LiHe⁴⁺ at a bond length of 2, lowest π state: bounding the mean distance from the nucleus of charge 3 from both sides by a moment bootstrap

An electron moves around two fixed nuclei on the z axis: A, of charge 3, at z = −1, and B, of charge 2, at z = 1. Its distances are a from A and b from B. E is the lowest level with angular momentum 1 about the z axis. In atomic units, without the constant Coulomb energy between A and B,
  H = −∇²/2 + V, with V = −3/a − 2/b.
Take it as known from a trial state that E ≤ −2.0682. The trial state's other means are not bounds, however. The task is to bound the mean distance from the nucleus of charge 3 in the exact state, without a basis set.

The configurations are |a − b| ≤ 2 ≤ a + b. Let c = (a² + b² − 4)/(2ab), the cosine of the angle between the directions to A and B. The lowest state is unique and has no nodes beyond those that its symmetry forces, so it is χ times a function of a and b, where χ = x + iy. As ∇²χ = 0, ∇²(χf) = χΔf, where Δf = ∇²f + 2∇χ·∇f/χ. Then
  |∇a|² = 1, |∇b|² = 1, ∇a·∇b = c, Δa = 4/a, Δb = 4/b.
The quantity to bound is the mean of O = a. In the trial state, which comes from a large variational calculation, this mean is about 1.597 (computed).

Let ψ be the lowest state, ⟨X⟩ the mean of X with weight |ψ|², and g = ∇ ln(ψ/χ). For any function f, ⟨f(H − E)⟩ = 0, which after integrating by parts reads
  ⟨f|g|²/2 + f(V − E) − Δf/4⟩ = 0.
For any vector field Y, integrating by parts gives
  ⟨Y·g + div Y/2⟩ = 0,
where div includes the weight |χ|², so that div(h∇v) = ∇h·∇v + hΔv. Here Y and ∇f must stay bounded near the charges, have no jumps, and grow at most like a power, so that no boundary term is left. The bootstrap keeps a few of these identities, forgets that they come from a wave function, and allows any probability distribution of the configuration and of g that satisfies them. The bound is the most extreme mean of any allowed distribution. An identity that this distribution already satisfies can't improve it alone. One that it violates may not either, if other distributions tie with it. To prove a bound, add the identities with multipliers, so that f and Y become sums. Completing the square in g gives
  ⟨f(V − E) − Δf/4 + div Y/2 − |Y|²/(2f)⟩ ≤ 0, provided that f ≥ 0.
As f ≥ 0, this stays true with E raised to −2.0682. Call the function in these brackets U. Then if O + U ≥ C everywhere, ⟨O⟩ ≥ C, and if O − U ≤ C everywhere, ⟨O⟩ ≤ C. “Proved” means that this was verified rigorously for all configurations by Bernstein subdivision. Proved bounds are rounded outwards. Limits are for ε → 0⁺, and a vanishing probability can still add to a mean that is large there. The distributions are rounded, so they meet even the kept identities only to within about 3% of their terms.

Each round scans a list of 26 simple identities (27 for the upper bound) for single additions, taking each f with its matching Y. It also looks for groups, by adding all the identities up to some degree and, if they gain, dropping the least useful in turn. It sets aside additions that gain too little, are numerically doubtful, or would bring more than 6 new identities or 14 in all. Of the rest it keeps the one with the largest estimate of ln(old gap/new gap)/(n + 1), even if another has a better bound. Here n is the number of identities added, and the gap is to the trial state's mean of O. Any other additions shown are picked afterwards, and only if their bounds are worse and don't nearly tie. The tests on the distributions also come afterwards, and play no part in the choice.

First the lower bound. Start with (1), (2) and (3):
  (1) f = 1: ⟨|g|²⟩/2 − 3⟨1/a⟩ − 2⟨1/b⟩ − E = 0.
  (2) Y = ∇a: ⟨∇a·g⟩ + 2⟨1/a⟩ = 0.
  (3) Y = ∇b: ⟨∇b·g⟩ + 2⟨1/b⟩ = 0.
With f = 0.09 and Y = 0.3∇a + 0.09∇b, ⟨O⟩ ≥ 0.49 is proved.

Round 1. Some of the candidate identities:
  (4) f = b: ⟨b|g|²⟩/2 − ⟨1/b⟩ − 2 − 3⟨b/a⟩ − E⟨b⟩ = 0.
  (5) Y = b∇a: ⟨b∇a·g⟩ + 2⟨b/a⟩ + ⟨c⟩/2 = 0.
  (6) Y = b∇b: ⟨b∇b·g⟩ + 5/2 = 0.
  (7) f = a²: ⟨a²|g|²⟩/2 − 5/2 − 2⟨a²/b⟩ − 3⟨a⟩ − E⟨a²⟩ = 0.
  (8) Y = a²∇a: ⟨a²∇a·g⟩ + 3⟨a⟩ = 0.
  (9) Y = a²∇b: ⟨a²∇b·g⟩ + 2⟨a²/b⟩ + ⟨ac⟩ = 0.
  (10) f = a³: ⟨a³|g|²⟩/2 − 9⟨a⟩/2 − 2⟨a³/b⟩ − 3⟨a²⟩ − E⟨a³⟩ = 0.
  (11) Y = a³∇a: ⟨a³∇a·g⟩ + 7⟨a²⟩/2 = 0.
  (12) Y = a³∇b: ⟨a³∇b·g⟩ + 2⟨a³/b⟩ + 3⟨a²c⟩/2 = 0.
  (13) f = a: ⟨a|g|²⟩/2 − ⟨1/a⟩ − 3 − 2⟨a/b⟩ − E⟨a⟩ = 0.
  (14) Y = a∇a: ⟨a∇a·g⟩ + 5/2 = 0.
  (15) Y = a∇b: ⟨a∇b·g⟩ + 2⟨a/b⟩ + ⟨c⟩/2 = 0.
Adding identities to those kept so far would give (computed):
  (4), (5) and (6): ⟨O⟩ ≥ 1.34
  (7), (8) and (9): ⟨O⟩ ≥ 0.93
  (10), (11) and (12): ⟨O⟩ ≥ 0.94
  (4), (5) and (13): ⟨O⟩ ≥ 1.35
  (13), (14) and (15): ⟨O⟩ ≥ 0.94
Keep (4), (5) and (13). Leaving one of them out would give, for example (computed):
  (4) and (5) alone: ⟨O⟩ ≥ 1.24
  (4) and (13) alone: ⟨O⟩ ≥ 0.73
With f = 0.84 − 0.14a + 0.95b and Y = (0.2 + 2b)∇a + 1.4∇b, ⟨O⟩ ≥ 1.34 is proved.
The allowed distribution with the smallest ⟨O⟩ is about this one (computed), which no wave function has:
  probability 0.56 at a = 1.05, b = 2.76 (on the side of A), with g = −1.73∇a − 0.42∇b
  probability 0.28 at a = 1, b = 1 (between A and B, in the midplane), with g = −1.33∇a − 0.848∇b
  probability 0.16 at a = 3, b = 1 (on the axis, on the side of B), with g = −1.61∇a − 1.02∇b

Round 2. Some of the candidate identities, tested on this distribution with E = −2.0682:
  (6) as above.
    Here the left side is −3.11 + 2.50 ≈ −0.61.
  (14) as above.
    Here the left side is −2.62 + 2.50 ≈ −0.12.
  (16) f = ab: ⟨ab|g|²⟩/2 − ⟨a/b⟩ − ⟨b/a⟩ − 2⟨a⟩ − 3⟨b⟩ − ⟨c⟩/2 − E⟨ab⟩ = 0.
    Here the left side is 5.22 − 0.97 − 1.81 − 2.70 − 5.96 − 0.17 + 4.93 ≈ −1.46.
  (17) Y = ab∇a: ⟨ab∇a·g⟩ + 5⟨b⟩/2 + ⟨ac⟩/2 = 0.
    Here the left side is −4.76 + 4.96 + 0.34 ≈ 0.54.
  (18) Y = ab∇b: ⟨ab∇b·g⟩ + 5⟨a⟩/2 + ⟨bc⟩/2 = 0.
    Here the left side is −4.10 + 3.37 + 0.57 ≈ −0.16.
Adding identities to those kept so far would give (computed):
  (6): ⟨O⟩ ≥ 1.386
  (14): ⟨O⟩ ≥ 1.384
  (16), (17) and (18): ⟨O⟩ ≥ 1.393
  (6) and (14): ⟨O⟩ ≥ 1.416
Keep (6) and (14). With f = 2.13 − 0.5a + 1.18b and Y = (1.63 − 0.6a + 2.5b)∇a + (2.27 − 0.1b)∇b, ⟨O⟩ ≥ 1.409 is proved.
The allowed distribution with the smallest ⟨O⟩ is about this one (computed), which no wave function has:
  probability 0.692 at a = 1.03, b = 2.23 (on the side of A), with g = −1.55∇a − 0.482∇b
  probability 0.27 at a = 1.7, b = 1.15 (on the side of B), with g = −1.32∇a − 0.817∇b
  probability 0.038 at a = 3.5, b = 1.5 (on the axis, on the side of B), with g = −1.53∇a − 0.986∇b
  probability 0.11ε at a = 1/ε + 2, b = 1/ε (far away, on the axis, on the side of B), with g = −2.79∇a + 0.15∇b

Round 3. Some of the candidate identities, tested on this distribution with E = −2.0682:
  (10) as above.
    Here the left side tends to +∞.
  (11) as above.
    Here the left side tends to −∞.
  (12) as above.
    Here the left side tends to −∞.
  (7) as above.
    Here the left side tends to +∞.
  (8) as above.
    Here the left side tends to −∞.
  (9) as above.
    Here the left side tends to −∞.
  (15) as above.
    Here the left side is −1.87 + 1.61 + 0.18 ≈ −0.08.
  (19) f = b²: ⟨b²|g|²⟩/2 − 5/2 − 3⟨b²/a⟩ − 2⟨b⟩ − E⟨b²⟩ = 0.
    Here the left side tends to +∞.
  (20) Y = b²∇a: ⟨b²∇a·g⟩ + 2⟨b²/a⟩ + ⟨bc⟩ = 0.
    Here the left side tends to −∞.
  (21) Y = b²∇b: ⟨b²∇b·g⟩ + 3⟨b⟩ = 0.
    Here the left side tends to −∞.
Adding identities to those kept so far would give (computed):
  (10), (11) and (12): ⟨O⟩ ≥ 1.524
  (7), (8) and (9): ⟨O⟩ ≥ 1.519
  (15): ⟨O⟩ ≥ 1.424
  (19), (20) and (21): ⟨O⟩ ≥ 1.503
Keep (10), (11) and (12). Leaving one of them out would give, for example (computed):
  (10) and (11) alone: ⟨O⟩ ≥ 1.511
  (10) and (12) alone: ⟨O⟩ ≥ 1.514
With f = 4.873 − 1.74a + 0.58b + 0.019a³ and Y = (5.26 − 2.4a + 1.5b + 0.05a³)∇a + (2.53 − 0.3b − 0.05a³)∇b, ⟨O⟩ ≥ 1.521 is proved.
The allowed distribution with the smallest ⟨O⟩ is about this one (computed), which no wave function has:
  probability 0.477 at a = 0.93, b = 2.18 (on the side of A), with g = −1.4∇a − 0.4∇b
  probability 0.35 at a = 2.3, b = 2.6 (on the side of A), with g = −1.63∇a − 0.44∇b
  probability 0.16 at a = 1.62, b = 0.86 (on the side of B), with g = −1.09∇a − 0.782∇b
  probability 0.013 at a = 0.4, b = 2.4 (on the axis, on the side of A), with g = −1.42∇a − 0.32∇b

Round 4. Some of the candidate identities, tested on this distribution with E = −2.0682:
  (16) as above.
    Here the left side is 5.41 − 0.82 − 1.68 − 3.03 − 6.36 − 0.20 + 6.82 ≈ 0.14.
  (18) as above.
    Here the left side is −4.28 + 3.78 + 0.51 ≈ 0.01.
  (19) as above.
    Here the left side is 7.6 − 2.5 − 11.2 − 4.2 + 10.0 ≈ −0.3.
  (20) as above.
    Here the left side is −8.33 + 7.45 + 1.03 ≈ 0.15.
  (21) as above.
    Here the left side is −6.00 + 6.36 ≈ 0.36.
  (22) f = a²b: ⟨a²b|g|²⟩/2 − ⟨a²/b⟩ − 5⟨b⟩/2 − 2⟨a²⟩ − 3⟨ab⟩ − ⟨ac⟩ − E⟨a²b⟩ = 0.
    Here the left side is 10.6 − 1.4 − 5.3 − 5.4 − 9.9 − 0.7 + 12.6 ≈ 0.5.
  (23) Y = a²b∇a: ⟨a²b∇a·g⟩ + 3⟨ab⟩ + ⟨a²c⟩/2 = 0.
    Here the left side is −11.0 + 9.9 + 0.7 ≈ −0.4.
  (24) Y = a²b∇b: ⟨a²b∇b·g⟩ + 5⟨a²⟩/2 + ⟨abc⟩ = 0.
    Here the left side is −8.46 + 6.72 + 1.76 ≈ 0.02.
  (7) as above.
    Here the left side is 4.36 − 2.50 − 2.78 − 4.54 + 5.56 ≈ 0.10.
  (8) as above.
    Here the left side is −4.60 + 4.54 ≈ −0.06.
  (9) as above.
    Here the left side is −3.47 + 2.78 + 0.66 ≈ −0.03.
  (17) as above.
    Here the left side is −5.76 + 5.30 + 0.33 ≈ −0.13.
Adding identities to those kept so far would give (computed):
  (19), (20) and (21): ⟨O⟩ ≥ 1.539
  (22), (23) and (24): ⟨O⟩ ≥ 1.533
  (7), (8) and (9): ⟨O⟩ ≥ 1.530
  (16), (17) and (18): ⟨O⟩ ≥ 1.543
Keep (16), (17) and (18). Leaving one of them out would give, for example (computed):
  (16) and (18) alone: ⟨O⟩ ≥ 1.529
With f = 5.632 − 1.53a + 1.262b − 0.22ab + 0.026a³ and Y = (5.68 − 1.8a + 2.8b − 0.5ab + 0.03a³)∇a + (3.44 − 0.3b − 0.01ab + 0.004a³)∇b, ⟨O⟩ ≥ 1.54 is proved.

Now the upper bound. Start with (1), (2) and (3).
No bound is found with these alone, so the search first adds (13) and (15).
With f = 0.01 + 0.71a and Y = 0.53∇a + (0.8a − 0.17)∇b, ⟨O⟩ ≤ 1.96 is proved.
The allowed distribution with the largest ⟨O⟩ is about this one (computed), which no wave function has:
  probability 0.955 at a = 2.04, b = 4.04 (on the axis, on the side of A), with g = −0.363∇a − ∇b
  probability 0.045 at a = 0.17, b = 1.83 (between A and B, on the side of A), with g = −4.06∇a + 0.26∇b
  probability 0.29ε at a = 2 + ε, b = ε (at B), with g = −0.371∇a − ∇b

Round 1. Some of the candidate identities, tested on this distribution with E = −2.0682:
  (5) as above.
    Here the left side is −5.61 + 4.75 + 0.46 ≈ −0.40.
  (6) as above.
    Here the left side is −4.90 + 2.50 ≈ −2.40.
  (14) as above.
    Here the left side is −2.69 + 2.50 ≈ −0.19.
Adding identities to those kept so far would give (computed):
  (5) and (6): ⟨O⟩ ≤ 1.79
  (14): no gain (meaning under about 1% of what is left to gain)
  (5): ⟨O⟩ ≤ 1.94
  (6): ⟨O⟩ ≤ 1.84
Keep (5) and (6). With f = 0.63 + 0.83a and Y = (1.1 + 0.36b)∇a + (0.5 + a − 0.3b)∇b, ⟨O⟩ ≤ 1.794 is proved.
The allowed distribution with the largest ⟨O⟩ is about this one (computed), which no wave function has:
  probability 0.63 at a = 1.25, b = 1.99 (on the side of A), with g = −1.09∇a − 0.691∇b
  probability 0.2 at a = 3.2, b = 1.2 (on the axis, on the side of B), with g = −0.466∇a − 1.02∇b
  probability 0.12 at a = 2.7, b = 4.7 (on the axis, on the side of A), with g = −0.972∇a − 0.623∇b
  probability 0.05 at a = 0.6, b = 1.4 (between A and B, on the side of A), with g = −1.42∇a − 0.603∇b

Round 2. Some of the candidate identities, tested on this distribution with E = −2.0682:
  (25) f = ab²: ⟨ab²|g|²⟩/2 − 5⟨a⟩/2 − ⟨b²/a⟩ − 2⟨ab⟩ − 3⟨b²⟩ − ⟨bc⟩ − E⟨ab²⟩ = 0.
    Here the left side is 13.5 − 4.5 − 3.2 − 7.8 − 16.6 − 1.1 + 23.3 ≈ 3.6.
  (26) Y = ab²∇a: ⟨ab²∇a·g⟩ + 5⟨b²⟩/2 + ⟨abc⟩ = 0.
    Here the left side is −16.9 + 13.8 + 2.7 ≈ −0.4.
  (27) Y = ab²∇b: ⟨ab²∇b·g⟩ + 3⟨ab⟩ + ⟨b²c⟩/2 = 0.
    Here the left side is −15.9 + 11.7 + 1.8 ≈ −2.4.
  (7) as above.
    Here the left side is 4.43 − 2.50 − 4.80 − 5.34 + 8.12 ≈ −0.09.
  (8) as above.
    Here the left side is −5.73 + 5.34 ≈ −0.39.
  (9) as above.
    Here the left side is −5.43 + 4.80 + 1.18 ≈ 0.55.
  (4) as above.
    Here the left side is 2.34 − 0.54 − 2.00 − 4.21 + 4.40 ≈ −0.01.
  (16) as above.
    Here the left side is 4.47 − 1.02 − 1.40 − 3.56 − 6.38 − 0.23 + 8.07 ≈ −0.05.
  (17) as above.
    Here the left side is −5.64 + 5.32 + 0.59 ≈ 0.27.
  (18) as above.
    Here the left side is −5.14 + 4.45 + 0.56 ≈ −0.13.
  (14) as above.
    Here the left side is −2.52 + 2.50 ≈ −0.02.
Adding identities to those kept so far would give (computed):
  (25), (26) and (27): ⟨O⟩ ≤ 1.736
  (7), (8) and (9): ⟨O⟩ ≤ 1.702
  (4): ⟨O⟩ ≤ 1.776
  (16), (17) and (18): ⟨O⟩ ≤ 1.755
  (14): ⟨O⟩ ≤ 1.776
Keep (7), (8) and (9). Leaving one of them out would give, for example (computed):
  (7) and (8) alone: ⟨O⟩ ≤ 1.780
  (7) and (9) alone: ⟨O⟩ ≤ 1.704
With f = 1.868 + 0.23a + 0.22a² and Y = (2.46 + 0.23b + 0.05a²)∇a + (0.98 + 0.4a − 0.34b + 0.36a²)∇b, ⟨O⟩ ≤ 1.704 is proved.
The allowed distribution with the largest ⟨O⟩ is about this one (computed), which no wave function has:
  probability 0.601 at a = 1.17, b = 1.91 (on the side of A), with g = −1.22∇a − 0.53∇b
  probability 0.3 at a = 2.3, b = 2.5 (on the side of A), with g = −0.927∇a − 0.83∇b
  probability 0.052 at a = 2.5, b = 0.5 (on the axis, on the side of B), with g = −0.756∇a − 1.06∇b
  probability 0.047 at a = 3.6, b = 5.6 (on the axis, on the side of A), with g = −0.792∇a − 0.934∇b
  probability 0.034ε at a = ε, b = 2 + ε (at A), with g = −1.56∇a − 0.16∇b

Round 3. Some of the candidate identities, tested on this distribution with E = −2.0682:
  (4) as above.
    Here the left side is 2.58 − 0.55 − 2.00 − 4.38 + 4.52 ≈ 0.17.
  (16) as above.
    Here the left side is 5.11 − 0.93 − 1.46 − 3.38 − 6.56 − 0.22 + 8.44 ≈ 1.00.
  (17) as above.
    Here the left side is −6.09 + 5.47 + 0.46 ≈ −0.16.
  (18) as above.
    Here the left side is −5.32 + 4.23 + 0.52 ≈ −0.57.
Adding identities to those kept so far would give (computed):
  (4): ⟨O⟩ ≤ 1.680
  (16), (17) and (18): ⟨O⟩ ≤ 1.630
Keep (16), (17) and (18). Leaving one of them out would give, for example (computed):
  (16) and (18) alone: ⟨O⟩ ≤ 1.678
  (16) and (17) alone: ⟨O⟩ ≤ 1.666
With f = 2.398 + 1.05a + 0.145a² + 0.02ab and Y = (3.995 + 0.09b − 0.06a² + 0.5ab)∇a + (0.498 + 1.8a + 0.04b + 0.3a² − 0.44ab)∇b, ⟨O⟩ ≤ 1.631 is proved.
One more round was tried, but did not end in a better proved bound.

Together, 1.54 ≤ ⟨O⟩ ≤ 1.631.